Sturmian bounds for LiHeH₄⁸⁺ as an uneven chain

Nuclei 1–6, of charges 1, 1, 1, 1, 2, 3, are fixed on the z axis at 0, 0.5, 1.25, 1.75, 2.5 and 3. An electron in ℝ³, at distances r₁, …, r₆ from them, has H = −½Δ − 1/r₁ − 1/r₂ − 1/r₃ − 1/r₄ − 2/r₅ − 3/r₆ in atomic units. We enclose its ground energy E.

Bounds are rounded outwards (lower ones down, upper ones up), and the ratios Mv/v up for E's lower bound and down for its upper one. Gaps and percentages of −E come from the printed bounds.

The point group is C∞v, and no two sites are equivalent. The table gives the distances Rᵢⱼ, the potential of the other charges Zⱼ, and ⟨H⟩ (rounded up) in each nucleus's own 1s orbital. Distances, overlaps and matrices are shown rounded, but used unrounded.
site | to 1 | to 2 | to 3 | to 4 | to 5 | to 6 | Σ Zⱼ/Rᵢⱼ | 1s energy
1 | 0 | 0.5 | 1.25 | 1.75 | 2.5 | 3 | 5.17 | −4.34
2 | 0.5 | 0 | 0.75 | 1.25 | 2 | 2.5 | 6.33 | −4.97
3 | 1.25 | 0.75 | 0 | 0.5 | 1.25 | 1.75 | 7.45 | −5.73
4 | 1.75 | 1.25 | 0.5 | 0 | 0.75 | 1.25 | 8.44 | −6.15
5 | 2.5 | 2 | 1.25 | 0.75 | 0 | 0.5 | 9.03 | −9.22
6 | 3 | 2.5 | 1.75 | 1.25 | 0.5 | 0 | 6.10 | −10.1
Site 6 gives E ≤ −10.1, and merging all 9 units of charge gives E ≥ −40.5.

In the inner product of −½Δ + k²/2, k/rᵢ = Σₙ Pᵢₙ/n, where Pᵢₙ projects on the n² Sturmians of shell n about site i (hydrogen orbitals, all with exponent k). So H ≥ −k²/2 exactly when K = Σ ZᵢPᵢₙ/n is at most k (Birman–Schwinger). Past shell N, replacing 1/n by 1/(N+1) raises K and gives a lower bound on E, while replacing it by 0 gives an upper bound. As Σₙ Pᵢₙ = 1, either leaves a finite matrix.

For N = 1, K ≤ 4.5 + ½Σ ZᵢPᵢ₁, and that sum's nonzero eigenvalues are those of Mᵢⱼ = S(Rᵢⱼ)Zⱼ, with the overlap S(R) = (1+kR)e^(−kR). For a positive v, the top one lies between the least and greatest (Mv)ᵢ/vᵢ (Collatz–Wielandt). At k = 6.2, S(0.5) = 0.185, S(0.75) = 0.054, S(1.25) = 0.0038 and the rest are under 0.0005. Here are M and a v:
M | 1 | 2 | 3 | 4 | 5 | 6 | v | Mv/v
1 | 1 | 0.185 | 0.004 | <0.001 | <0.001 | <0.001 | 1 | 1.189
2 | 0.185 | 1 | 0.054 | 0.004 | <0.001 | <0.001 | 1 | 1.243
3 | 0.004 | 0.054 | 1 | 0.185 | 0.008 | 0.001 | 1 | 1.251
4 | <0.001 | 0.004 | 0.185 | 1 | 0.108 | 0.011 | 1 | 1.309
5 | <0.001 | <0.001 | 0.004 | 0.054 | 2 | 0.554 | 1 | 2.612
6 | <0.001 | <0.001 | <0.001 | 0.004 | 0.369 | 3 | 1 | 3.374
So K ≤ 4.5 + 3.374/2 ≤ 6.2, and E ≥ −19.22.
For the upper bound, K ≥ Σ ZᵢPᵢ₁. At k = 3.7, S(0.5) = 0.448, S(0.75) = 0.235, S(1.25) = 0.055, S(1.75) = 0.012, S(2) = 0.0051, S(2.5) = 0.00099 and the rest are under 0.0005. Here are M and a v:
M | 1 | 2 | 3 | 4 | 5 | 6 | v | Mv/v
1 | 1 | 0.448 | 0.055 | 0.012 | 0.002 | 0.001 | 0 | –
2 | 0.448 | 1 | 0.235 | 0.055 | 0.010 | 0.003 | 0 | –
3 | 0.055 | 0.235 | 1 | 0.448 | 0.110 | 0.035 | 0 | –
4 | 0.012 | 0.055 | 0.448 | 1 | 0.471 | 0.165 | 1 | 3.710
5 | 0.001 | 0.005 | 0.055 | 0.235 | 2 | 1.344 | 4 | 3.739
6 | <0.001 | 0.001 | 0.012 | 0.055 | 0.896 | 3 | 5 | 3.728
So K reaches 3.710 ≥ 3.7, and E ≤ −6.845.

More shells, with k tuned, give these bounds in interval arithmetic. Only functions invariant under C∞v are needed, as the ground state is positive.
N | functions | tail 9/(N+1) | lower | upper | gap/(−E) | time
1 | 6 | 9/2 | −18.6 | −6.9 | 107% | 20 ms
2 | 18 | 3 | −14.2 | −8.5 | 52% | 20 ms
3 | 36 | 9/4 | −12.7 | −9.2 | 32% | 20 ms
4 | 60 | 9/5 | −12.0 | −9.7 | 21% | 20 ms
6 | 126 | 9/7 | −11.4 | −10.2 | 11% | 30 ms
8 | 216 | 1 | −11.14 | −10.65 | 4.5% | 60 ms
12 | 468 | 9/13 | −11.04 | −10.89 | 1.4% | 0.1 s
16 | 816 | 9/17 | −11.007 | −10.948 | 0.54% | 0.5 s
20 | 1260 | 3/7 | −10.998 | −10.967 | 0.28% | 1.3 s
From N = 12 to 20 the gap falls like N^−3.1. The upper bound passes site 6's −10.1 by N = 6. An uncertified Ritz calculation in 312 Gaussians gives −10.986.

A cut only misprices the weight beyond it. Here, uncertified, are the N = 20 trial state's weights ⟨Pᵢₙ⟩ in percent, the Gaussians' ⟨1/rᵢ⟩ = −∂E/∂Zᵢ, and the same derivative of the N = 2 lower bound.
site | n=1 | 2 | 3 | 4 | 5 | 6 | 7 | 8 | 9 | 10 | n>10 | ⟨1/rᵢ⟩ | at N=2
1 | <0.1 | <0.1 | <0.1 | 0.2 | 1.4 | 5.2 | 12.3 | 18.0 | 15.4 | 9.9 | 37.6 | 0.364 | 1.54
2 | <0.1 | <0.1 | 0.4 | 2.0 | 7.4 | 16.3 | 20.5 | 14.5 | 8.9 | 6.8 | 23.2 | 0.445 | 1.54
3 | 0.2 | 1.6 | 7.6 | 19.5 | 25.5 | 16.2 | 8.4 | 5.7 | 3.5 | 2.5 | 9.3 | 0.675 | 1.54
4 | 2.5 | 12.0 | 28.4 | 27.1 | 12.0 | 5.9 | 3.4 | 2.1 | 1.3 | 0.9 | 4.4 | 1.02 | 1.57
5 | 52.6 | 33.1 | 8.4 | 2.1 | 1.2 | 0.7 | 0.4 | 0.3 | 0.2 | 0.1 | 0.9 | 2.55 | 2.79
6 | 70.2 | 22.8 | 5.1 | 0.9 | 0.3 | 0.2 | 0.1 | 0.1 | 0.1 | <0.1 | 0.2 | 2.94 | 4.27
So ⟨−½Δ⟩ ≈ −10.99 + 0.364 + 0.445 + 0.675 + 1.02 + 2×2.55 + 3×2.94 ≈ 5.4. Cutting only some sites from 16 shells to 2 drops the lower bound from −11.01 to −11.85 for {1} (7.7% of −E), −11.77 for {2} (6.9%), −11.56 for {3} (5.0%), −11.31 for {4} (2.7%), −11.10 for {5} (0.82%) and −11.05 for {6} (0.36%).

Multiplying every length by t, at N = 16, with the nuclear repulsion U ≥ 31.88/t:
t | E | gap/(−E) | E + U at least
0.25 | [−21.4017, −21.3924] | 0.043% | 106
0.5 | [−15.493, −15.471] | 0.14% | 48.2
0.75 | [−12.704, −12.666] | 0.30% | 29.8
1 | [−11.007, −10.948] | 0.54% | 20.8
1.25 | [−9.840, −9.756] | 0.86% | 15.6
1.5 | [−8.99, −8.87] | 1.4% | 12.2
2 | [−7.85, −7.64] | 2.7% | 8.09
E rises with t (Lieb–Simon), so each row's lower bound holds out to the next, starting from −40.5 at t = 0. That keeps E + U above Li²⁺'s −4.5 for all t ≤ 2.